Is there a gap in a chain of 3 species with biased exchange?

Each site of an infinite chain has the states |0⟩, |1⟩, |2⟩, and H = Σhᵢ, where hᵢ acts on 2 consecutive sites as P₁ + P₂ + P₃ + (1/2)P₄, with orthogonal projectors on
P₁: |01⟩ − 4|10⟩
P₂: |02⟩ − 2|20⟩
P₃: |12⟩ − 4|21⟩
P₄: the span of |11⟩, |22⟩
Bound Δ, the infimum of the positive spectrum over all finite defects and domain walls between zero-energy states.

All bounds are rounded outwards (lower ones down, upper ones up). The percentage after “at least” comes from the printed bounds, and is rounded down.

The moves conserve the counts N(1) and N(2). Up to period 3, the repeating pattern on which no term acts is 0.

Upper bounds. H maps a finite defect in such patterns only to other shapes and positions of it, and any positive level among these is at least Δ (z is the Bloch phase per step, tried at ±1). A search of hundreds of defects for low levels gave these examples:
- …000 1 000… only hops, in steps of 1. On it 17H = 17 − 4z − 4z⁻¹. At z = 1 this is 9/17.
- …000 2 000… only hops, in steps of 1. On it 5H = 5 − 2z − 2z⁻¹. At z = 1 this is 1/5.

On 3 sites, h₁+h₂ splits the strings on which it acts into connected classes:
001 010 100: [[1,−4,0], [−4,17,−4], [0,−4,16]]/17, eigenvalues 0, 13/17, 21/17
002 020 200: [[1,−2,0], [−2,5,−2], [0,−2,4]]/5, eigenvalues 0, 3/5, 7/5
011 101 110 (and 2 more with this spectrum): [[19,−8,0], [−8,34,−8], [0,−8,49]]/34, characteristic polynomial (x − 1)(1156x² − 2312x + 803), eigenvalues (34 − √353)/34, 1, (34 + √353)/34
012 021 102 120 201 210: [[10,−20,−20,0,0,0], [−20,97,0,0,−34,0], [−20,0,97,−34,0,0], [0,0,−34,73,0,−20], [0,−34,0,0,73,−20], [0,0,0,−20,−20,160]]/85, characteristic polynomial x(x − 2)(289x² − 578x + 237)², eigenvalues 0, (17 − 2√13)/17 (×2), (17 + 2√13)/17 (×2), 2
022 202 220: [[7,−4,0], [−4,10,−4], [0,−4,13]]/10, characteristic polynomial (x − 1)(100x² − 200x + 59), eigenvalues (10 − √41)/10, 1, (10 + √41)/10
111 (and 1 more with this spectrum): 1

Lower bounds. Let εₘ be the least nonzero level of m consecutive terms with open ends. Terms more than 1 apart commute, so their products are ≥ 0, and ‖h‖ ≤ 1. Squaring the block and adding its translates, as Knabe did, then gives Δ ≥ (mεₘ − 1)/(m − 1). Gosset and Mozgunov's weights j(m + 1 − j) on the terms give (28/27)(ε₆ − 3/28) at m = 6. A semidefinite program also finds a γ for which H² − γH splits into positive m-term pieces and positive distant products, so Δ ≥ γ.
m | largest matrix | εₘ ≥ | in the class of | Knabe | Gosset–Mozgunov | unknowns in the program | γ | seconds
2 | 6 | 0.3596 | 022 | none | none | 5 | 0.199999 | 0.04
3 | 12 | 0.3014 | 0022 | none | 0.00194 | – | not run | 0.01
4 | 30 | 0.2711 | 00022 | 0.0281 | 0.0846 | – | not run | 0.02
5 | 90 | 0.2532 | 000022 | 0.0665 | 0.120 | – | not run | 0.06
6 | 210 | 0.2415 | 0000022 | 0.0898 | 0.139 | – | not run | 0.4

A short certificate, checked exactly, is M = {h₁,h₂} + ΣᵢΣ_P aᵢ(P) g(P) Pᵢ ≥ 0, where h = Σg(P) P:
projector | g | a₁, a₂ | g − Σa
P₁ | 1 | 1/2, 3/10 | 1/5
P₂ | 1 | 2/5, 2/5 | 1/5
P₃ | 1 | 1/3, 7/15 | 1/5
P₄ | 1/2 | 1/16, 19/80 | 1/5
The anticommutators have total weight 1 at distance 1, as in H², and farther terms commute and have products ≥ 0. So the translates of M add up to at most H² − (1/5)H, and Δ ≥ 1/5. On each class of connected states on which a term acts, M is
001 010 100: [[51,−244,160], [−244,1221,−980], [160,−980,1360]]/2890, eigenvalues 0, 0.112, 0.799
002 020 200: [[2,−6,4], [−6,18,−12], [4,−12,8]]/25, eigenvalues 0 (×2), 28/25
011 101 110: eigenvalues 0.0684, 0.520, 1.47
012 021 102 120 201 210: eigenvalues 0, 0.00237, 0.0105, 1.22, 1.24, …
022 202 220: [[319,−352,128], [−352,576,−544], [128,−544,921]]/800, eigenvalues 0.000641, 0.506, 1.76
111 (and 1 more with this spectrum): 13/20
112 121 211: eigenvalues 0.00115, 0.493, 1.57
122 212 221: eigenvalues 0.0502, 0.410, 1.60

The certificate meets the last defect's level, so Δ = 1/5 exactly. The level ε₆ exceeds Δ by at least 20%.